Jaynes–Cummings–Hubbard model on the four-dimensional hypercubic lattice at filling 2

Each site of the infinite four-dimensional hypercubic lattice holds any number of photons a, and one two-level atom with lowering operator σ, so that n = a†a + σ†σ counts excitations. A site has 8 neighbours.
H = −Σ_⟨ij⟩ K_ij + Σ u_i, with K_ij = a_i†a_j + h.c. and u = −30σ†σ − 60(a†σ + σ†a).
Bound e, the lowest energy per site at mean density ⟨n⟩ = 2.

Bounds are rounded outwards (lower ones down, upper ones up), and the tail's coefficients down. Gaps come from the printed numbers.

Anderson's bound writes H as a sum of overlapping cluster Hamiltonians h, each at least its lowest level. A chemical potential handles the density: replacing u by v = u + 30n shifts e by 60. Each h conserves N = Σ n, so small N can be diagonalized (levels at or near the minimum are rounded down, to certified floors). For the tail of large N, h is bounded by a sum of one-site floors, since ±K_ij ≤ n_i + n_j, and a tangent to the lower polariton, −15 − √(225 + 3600n), gives u ≥ −25947/332 − (1200/83)n.
A bond has h = −K₁₂ + (1/8)(v₁ + v₂). For N = 0…7 the lowest levels are 0, −6.25, −11.867, −12.472, −12.5926, −12.373, −11.91, −11.26. For whole n the floor is (313/332)n − 9.7693 ≥ 0.92n − 9.7693 on each end, so h ≥ 0.92N − 19.5386, which is at least −12.1786 from N = 8 on. So e ≥ −60 + 4 × (−12.5926) ≥ −110.371.

Trial states bound e from above. The best Gutzwiller product of one-site states that was found has probabilities P(0), P(1), … ≈ 0.003, 0.305, 0.441, 0.199, 0.045, 0.006, 0.001, <0.001, … with |⟨a⟩| = 1.12 and |⟨σ⟩| = 0.40. From its unrounded amplitudes, on-site energy −99.0856 and hopping −10.1008 give e ≤ −109.186. Products of clusters of 2 sites, holding 1/8 of the bonds, give −109.192. Those of 3 sites, holding 1/6 of the bonds, give −109.194.

In the table, a cluster's bonds first have equal weights within a class, each with its share of its ends. Then each u, n and bond gets its own weight. The chemical potential is optimized for every entry. Sectors up to the listed N are certified one by one, on symmetric states, which hold the lowest level by Perron–Frobenius. Gaps from the reweighted bounds to −109.194 are relative to T = 10.1, the size of the hopping energy in the cluster product.
clusters | sites | N ≤ | states in the largest sector | e ≥ (equal) | e ≥ (reweighted) | gap | seconds
bonds | 2 | 18 | 37 | −110.371 | −110.371 | 12% | 0.08
pairs of adjacent bonds | 3 | 16 | 529 | −109.952 | −109.945 | 7.4% | 1
4-rings | 4 | 16 | 1517 | −109.760 | −109.760 | 5.6% | 0.5

At the optimum the 4-site cluster has N = 8, and P(n) ≈ 0.003, 0.266, 0.490, 0.211, 0.029, 0.001, <0.001, …, against 0.003, 0.305, 0.441, 0.199, 0.045, 0.006, 0.001, <0.001, … in the cluster product. Thus −109.760 ≤ e ≤ −109.194.

With the hopping scaled by s, using reweighted 4-rings:
s | e ≥ | Gutzwiller e ≤
1/4 | −102.377 | −102.054
1/2 | −104.692 | −104.275
3/4 | −107.188 | −106.690
5/4 | −112.382 | −111.736
3/2 | −115.044 | −114.329
2 | −120.475 | −119.630
As e is concave in s, the true hopping energy at s = 1 is at least (−120.475 + 109.194)/1 = −11.281 and at most (−109.194 + 102.377)/0.75 < −9.089.